Rabi model with a Stark term: which of two sectors lies lower

A doublet (σz = ±1, σ₊ = σ₋† = |↑⟩⟨↓|) couples to an untruncated oscillator a. In units of a's quantum,
H = a†a + 0.5σz + 0.1σz a†a + 0.6(a + a†)(σ₊ + σ₋).
E₁ is the lowest energy among the states that H connects to |0,↓⟩ (no quanta), and E₂ the same for |0,↑⟩. Enclose E₂ − E₁.

Bounds are rounded outwards (lower ones down, upper ones up), and pivots are rounded down. Gaps come from the printed numbers.

First sector. aσ₊ annihilates |0,↓⟩, and a†σ₊ and a†σ₋ alternately generate |0,↓⟩, |1,↑⟩, |2,↓⟩, |3,↑⟩, |4,↓⟩, …. In this chain d(n) = ⟨n|H|n⟩ and β(n) = ⟨n−1|H|n⟩², counting sites from 0.
|2j,↓⟩: d(2j) = 2j − 0.5 − 0.1(2j) = 1.8j − 0.5, β(2j) = 0.36(2j).
|2j+1,↑⟩: d(2j+1) = (2j+1) + 0.5 + 0.1(2j+1) = 2.2j + 1.6, β(2j+1) = 0.36(2j+1).
Thus d = −0.5, 1.6, 1.3, 3.8, 3.1, 6, 4.9, 8.2, … and β = 0, 0.36, 0.72, 1.08, 1.44, 1.8, 2.16, 2.52, ….

Second sector. aσ₋ annihilates |0,↑⟩, and a†σ₋ and a†σ₊ alternately generate |0,↑⟩, |1,↓⟩, |2,↑⟩, |3,↓⟩, |4,↑⟩, ….
|2j,↑⟩: d(2j) = 2j + 0.5 + 0.1(2j) = 2.2j + 0.5, β(2j) = 0.36(2j).
|2j+1,↓⟩: d(2j+1) = (2j+1) − 0.5 − 0.1(2j+1) = 1.8j + 0.4, β(2j+1) = 0.36(2j+1).
Thus d = 0.5, 0.4, 2.7, 2.2, 4.9, 4, 7.1, 5.8, … and β = 0, 0.36, 0.72, 1.08, 1.44, 1.8, 2.16, 2.52, ….

In the first sector, ψ = (50, −16, 8, −2) has Σψ² = 2824 and Σdψ² = −1250 + 409.6 + 83.2 + 15.2 = −742, and the links subtract 2(800√0.36 + 128√0.72 + 16√1.08) ≥ 1210.4, so ⟨H⟩ ≤ (−742 − 1210.4)/2824 ≤ −0.691. For any weight q > 0, a link can lower the energy by at most qψ(n)² + (β/q)ψ(n−1)², by a completed square. So H ≥ diag R, with R(n) = d(n) − q(n) − β(n+1)/q(n+1) and q(0) = 0. In the second sector, q(2j) = 0.64(2j) and q(2j+1) = 0.64(2j+1) give
R(2j) = 2.2j + 0.5 − 0.64(2j) − 0.5625 = 0.92j − 0.0625,
R(2j+1) = 1.8j + 0.4 − 0.64(2j+1) − 0.5625 = 0.52j − 0.8025.
Beyond site 4, R(n) ≥ R(5) = 0.2375 ≥ x = −0.323, so there the pivots of H − x, eliminated inwards by p(n) = d(n) − x − β(n+1)/p(n+1), are at least q(n). From q(5) = 3.2, rounding down:
p(4): 5.223 − 1.8/3.2 → 4.66
p(3): 2.523 − 1.44/4.66 → 2.213
p(2): 3.023 − 1.08/2.213 → 2.534
p(1): 0.723 − 0.72/2.534 → 0.438
p(0): 0.823 − 0.36/0.438 → 0.001
All are positive, so E₂ ≥ −0.323 > −0.691 ≥ E₁.

Conversely, for E₂, ψ = (15, −20, 7, −3, 1) has Σψ² = 684 and Σdψ² = 112.5 + 160 + 132.3 + 19.8 + 4.9 = 429.5, and the links subtract 2(300√0.36 + 140√0.72 + 21√1.08 + 3√1.44) ≥ 648.43, so ⟨H⟩ ≤ (429.5 − 648.43)/684 ≤ −0.32. For E₁, q(2j) = 0.8(2j) and q(2j+1) = 0.8(2j+1) give
R(2j) = 1.8j − 0.5 − 0.8(2j) − 0.45 = 0.2j − 0.95,
R(2j+1) = 2.2j + 1.6 − 0.8(2j+1) − 0.45 = 0.6j + 0.35.
Beyond site 3, R(n) ≥ R(4) = −0.55 ≥ x = −0.693, and from q(4) = 3.2:
p(3): 4.493 − 1.44/3.2 → 4.043
p(2): 1.993 − 1.08/4.043 → 1.725
p(1): 2.293 − 0.72/1.725 → 1.875
p(0): 0.193 − 0.36/1.875 → 0.001
Hence 0.368 ≤ E₂ − E₁ ≤ −0.32 + 0.693 = 0.373.

With more digits, and the two gaps' sum relative to the splitting of about 0.370:
last site kept | E₁ | E₂ | both gaps/splitting | decided | time
1 | [−0.750, −0.659] | [−0.52, −0.15] | 1.2 | yes | 7 ms
2 | [−0.6967, −0.6870] | [−0.328, −0.293] | 0.12 | yes | 7 ms
3 | [−0.69204, −0.69146] | [−0.3264, −0.3181] | 0.024 | yes | 6 ms
4 | [−0.692013, −0.691939] | [−0.32206, −0.32157] | 0.0015 | yes | 7 ms
6 | [−0.69198357, −0.69198330] | [−0.3219493, −0.3219468] | 7.5e-6 | yes | 7 ms
So 0.3700340 ≤ E₂ − E₁ ≤ 0.3700368 from the last row, against 0.9 without the coupling. The last row's upper states have ⟨a†a⟩ ≈ 0.139 and ⟨σz⟩ ≈ −0.816, against ⟨a†a⟩ ≈ 0.781 and ⟨σz⟩ ≈ −0.226 (uncertified).

With the couplings scaled by λ:
λ | E₂ − E₁
0.25 | [0.790, 0.791]
0.5 | [0.645, 0.646]
0.75 | [0.503, 0.504]
1 | [0.370, 0.371]
1.25 | [0.250, 0.251]
1.5 | [0.152, 0.153]
2 | [0.0385, 0.0386]